22 free fermions in a polyomino of 14 squares

· A B · ·
C D E F G
H I · J ·
K L M N ·

A to N are unit squares. Spinless fermions fill the lowest 22 levels λₙ of the continuum −∇² in their union, which has hard walls. Bound each level and the total energy. Which level is sin πx sin πy?

Bounds are rounded outwards (lower ones down, upper ones up). Gaps and percentages come from the printed bounds.

With area 14, the Li–Yau bound on the sum is 2π×22²/14 ≥ 217.2. Cutting the region into rectangles, and freeing each side that isn't entirely wall, lowers every level. A rectangle's levels are π² times the sum of (half-waves/length)² along x and y:

piece | size | hard on | levels/π²
AB | 2×1 | left, right, top | (1/2)² + (1/2)² = 1/2; 1 + (1/2)² = 5/4; too high: (1/2)² + (3/2)² = 5/2
CDHIKL | 2×3 | left, bottom | (1/4)² + (1/6)² = 13/144; (1/4)² + (1/2)² = 5/16; (3/4)² + (1/6)² = 85/144; (1/4)² + (5/6)² = 109/144; (3/4)² + (1/2)² = 13/16; (3/4)² + (5/6)² = 181/144; (1/4)² + (7/6)² = 205/144; (5/4)² + (1/6)² = 229/144; (5/4)² + (1/2)² = 29/16; (3/4)² + (7/6)² = 277/144; too high: (5/4)² + (5/6)² = 325/144
E | 1×1 | bottom | 0 + (1/2)² = 1/4; 1 + (1/2)² = 5/4; too high: 0 + (3/2)² = 9/4
FG | 2×1 | right, top | (1/4)² + (1/2)² = 5/16; (3/4)² + (1/2)² = 13/16; (5/4)² + (1/2)² = 29/16; too high: (1/4)² + (3/2)² = 37/16
J | 1×1 | left, right | 1 + 0 = 1; 1 + 1 = 2; too high: 2² + 0 = 4
M | 1×1 | bottom, top | 0 + 1 = 1; 1 + 1 = 2; too high: 0 + 2² = 4
N | 1×1 | right, bottom | (1/2)² + (1/2)² = 1/2; too high: (1/2)² + (3/2)² = 5/2

Hard partitions raise every level:

piece | size | levels/π²
AB | 2×1 | (1/2)² + 1 = 5/4; 1 + 1 = 2; (3/2)² + 1 = 13/4; too high: (1/2)² + 2² = 17/4
CDHIKL | 2×3 | (1/2)² + (1/3)² = 13/36; (1/2)² + (2/3)² = 25/36; 1 + (1/3)² = 10/9; (1/2)² + 1 = 5/4; 1 + (2/3)² = 13/9; 1 + 1 = 2; (1/2)² + (4/3)² = 73/36; (3/2)² + (1/3)² = 85/36; (3/2)² + (2/3)² = 97/36; 1 + (4/3)² = 25/9; (1/2)² + (5/3)² = 109/36; (3/2)² + 1 = 13/4; too high: 1 + (5/3)² = 34/9
EFG | 3×1 | (1/3)² + 1 = 10/9; (2/3)² + 1 = 13/9; 1 + 1 = 2; (4/3)² + 1 = 25/9; too high: (5/3)² + 1 = 34/9
JN | 1×2 | 1 + (1/2)² = 5/4; 1 + 1 = 2; 1 + (3/2)² = 13/4; too high: 2² + (1/2)² = 17/4
M | 1×1 | 1 + 1 = 2; too high: 1 + 2² = 5

Crouzeix–Raviart levels μₙ on triangles of diameter at most h give 1/λₙ ≤ 1/μₙ + (0.1893h)² (Liu). This proves λ₂₄ ≥ 28.8, which lets the Lehmann–Goerisch method turn 23 piecewise polynomial Ritz functions into lower bounds. Level by level, there are four lower bounds and two upper ones:

n | ≥ cut | ≥ enclosing 5×4 box | ≥ Liu | ≥ Lehmann | ≤ Ritz | ≤ partitioned
1 | 0.89 | 1.01 | 3.09 | 3.11773 | 3.11775 | 3.57
2 | 2.46 | 2.19 | 4.44 | 4.46547 | 4.46549 | 6.86
3 | 3.08 | 2.86 | 6.60 | 6.64571 | 6.64574 | 10.97
4 | 3.08 | 4.04 | 7.88 | 7.97798 | 7.97803 | 10.97
5 | 4.93 | 4.16 | 9.16 | 9.25296 | 9.25300 | 12.34
6 | 4.93 | 5.94 | 10.04 | 10.12573 | 10.12576 | 12.34
7 | 5.82 | 6.02 | 10.91 | 11.00839 | 11.00843 | 12.34
8 | 7.47 | 6.93 | 11.59 | 11.67723 | 11.67727 | 14.26
9 | 8.01 | 7.13 | 11.81 | 11.88637 | 11.88639 | 14.26
10 | 8.01 | 8.78 | 13.84 | 13.93080 | 13.93082 | 19.74
11 | 9.86 | 9.10 | 14.93 | 15.03921 | 15.03924 | 19.74
12 | 9.86 | 10.26 | 15.89 | 16.00918 | 16.00922 | 19.74
13 | 12.33 | 10.48 | 16.26 | 16.38274 | 16.38278 | 19.74
14 | 12.33 | 11.44 | 19.12 | 19.30480 | 19.30485 | 19.74
15 | 12.40 | 11.86 | 19.60 | 19.73920 | 19.73921 | 20.02
16 | 14.05 | 12.33 | 19.85 | 20.06703 | 20.06715 | 23.31
17 | 15.69 | 13.42 | 21.62 | 21.86678 | 21.86692 | 26.60
18 | 17.88 | 14.82 | 22.97 | 23.24535 | 23.24552 | 27.42
19 | 17.88 | 15.42 | 24.29 | 24.56018 | 24.56046 | 27.42
20 | 18.98 | 15.81 | 24.99 | 25.26624 | 25.26663 | 29.89
21 | 19.73 | 16.18 | 25.90 | 26.24137 | 26.24209 | 32.08
22 | 19.73 | 16.67 | 26.99 | 27.30888 | 27.31035 | 32.08

Below, bracketing sums the cut and partitioned columns, and the finer Liu row and the last row sum theirs. The other rows are separate runs. Rows with a polynomial degree use Lehmann–Goerisch and Ritz, on meshes that are plain or graded towards the re-entrant corners. Liu's totals are compared with the last upper bound.

method | size | total ≥ | total ≤ | gap/upper | time
bracketing | 7 and 5 pieces | 229 | 416 | 45% | –
Liu, h = 0.35 | 628 edges | 304.7 | – | 12% | 60 ms
Liu, h = 0.088 | 10576 edges | 341.7 | – | 0.99% | 1.5 s
degree 2 | 180 functions | no bound, as Ritz value 23 is 29.31 | 359.7 | – | 10 ms
degree 3 | 438 functions | 337.5 | 346.3 | 2.5% | 40 ms
degree 3, graded | 1152 functions | 342.5 | 345.5 | 0.87% | 80 ms
degree 5, graded | 5350 functions | 345.1193 | 345.1231 | 0.0011% | 0.4 s

The function sin πx sin πy vanishes on every grid line, so 2π² = 19.739… is an exact level. Only the enclosure of λ₁₅ contains it, so it is that level, and simple. It has 14 nodal domains, where Courant's theorem allows 15.